Delsarte–Yudin bounds for 36 particles on a circle with the soft-core repulsion 1/(1 + (r/0.8)³)

N = 36 classical particles lie on the unit circle in ℝ², and r is the chord between two. The energy E sums 1/(1 + (r/0.8)³) over all 630 pairs, and E₀ is its minimum. Particles may coincide.

Bounds, including those on the energy's second difference in N, are rounded outwards (lower ones down, upper ones up). Gaps and the slack on the trial come from the printed bounds, and shares of the slack are rounded so that they add up.

Write 1/(1 + (r/0.8)³) as f(t), with t = x·y = 1 − r²/2. For a pair at the angle θ put P_k(t) = cos kθ. By the addition theorem, each structure factor S_k = 1 + (1/18) Σ_pairs P_k(t) is a sum of squares. For h = Σ c_k P_k,
E = 648 c₀ − 18 h(1) + Σ_pairs (f − h) + 18 Σ_(k≥1) c_k S_k,
so E₀ ≥ 648 c₀ − 18 h(1) if h ≤ f and c₁, c₂, … ≥ 0. Numerically f = 0.328 + 0.407 P₁ + 0.198 P₂ + 0.0769 P₃ + 0.0193 P₄ − 0.00253 P₅ − 0.00792 P₆ − 0.00717 P₇ + … The negative P₅ term rules out h = f.

Linear programs find h, and interval arithmetic proves h ≤ f. The dual optimum (uncertified) gives a particle w partners at each contact point t, and its first negative S_k shows the least degree worth trying next.
degree | t (w) with w ≥ 0.01 | f(t) | lower bound | next S_k ≤ −0.002 (k ≤ 36) | seconds
1 | −0.029 (35) | 0.148 | 93.1 | S₂ = −34 | 0.07
2 | −1 (11.9), 0.471 (23.1) | 0.06, 0.32 | 145.9 | S₃ = −34 | 0.04
3 | −0.712 (17.8), 0.681 (17.2) | 0.075, 0.501 | 178.9 | S₄ = −34 | 0.09
4 | −1 (6.5), −0.427 (12.7), 0.585 (11.6), 1 (4.2) | 0.06, 0.096, 0.404, 1 | 188.619 | S₅ = −11 | 0.06
5 | −0.999 (6), −0.499 (12), 0.5 (12), 1 (5) | 0.06, 0.09, 0.339, 1 | 189.013484 | S₈ = −0.37 | 0.09
8 | −1 (6), −0.5 (12), 0.5 (12), 1 (5) | 0.06, 0.09, 0.339, 1 | 189.013492 | – | 0.07

The best of 300 descents puts the particles on 6 sites, to within r = 0.02: 6 sites holding 6. Pairs of sites lie at t = −1 (×3), −1/2 (×6), 1/2 (×6). Its S_k start 0, 0, 0, 0, 0, 36, 0. Its verified energy gives 189.013492 ≤ E₀ ≤ 189.013493. Random positions average 206.64, so the correlation energy (the amount that the upper bound saves) is 17.63. Relative to the correlation energy, the gap is 544% at degree 1, 245% at 2, 57% at 3, 2.2% at 4, under 0.0001% at 5 and under 0.0001% at 8.

A short certificate is exactly
h = 0.319459 + 0.39302 P₁ + 0.1896 P₂ + 0.07367 P₃ + 0.02101 P₄ + 0.00324 P₅,
with h ≤ f proved on 32 subintervals. It has h(1) = 0.999999 against f(1) = 1, so E₀ ≥ 189.00945. Its slack on the trial is 0.00404. From unrounded values, the S_k supply under 0.1% of that. The table shares out the rest, assigning the trial's pairs to the nearest local minimum of f − h.
t | P₁, P₂, P₃, P₄, P₅ | f | h | pairs | share of slack
−0.996 | −0.996, 0.984, −0.964, 0.937, −0.902 | 0.060320 | 0.060309 | 108 | 30.4%
−0.499 | −0.499, −0.502, 1, −0.496, −0.505 | 0.089778 | 0.089776 | 216 | 12.2%
0.5 | 0.5, −0.5, −1, −0.5, 0.5 | 0.338624 | 0.338614 | 216 | 55.2%
1 | 1, 1, 1, 1, 1 | 1.000000 | 0.999999 | 90 | 2.2%

The same h gives E₀ ≥ 0.1597295N² − 0.4999995N for every N.
N | lower | trial's sites × occupancy | upper
34 | 167.647 | 4×6 + 2×5 | 167.915
35 | 178.168 | 5×6 + 1×5 | 178.336
36 | 189.00945 | 6×6 | 189.013493
37 | 200.169 | 1×7 + 5×6 | 200.362
38 | 211.649 | 2×7 + 4×6 | 211.941
With the best bounds for 36, this puts E₀(37) − 2E₀(36) + E₀(35) between 0.31 and 0.68.

Must particles come close? If all pairs have r ≥ r₀, h ≤ f is only needed there, and degree 36 gives E ≥ 189.0593 for r₀ = 0.02. That exceeds the upper bound, so every ground state has a pair with r < 0.02.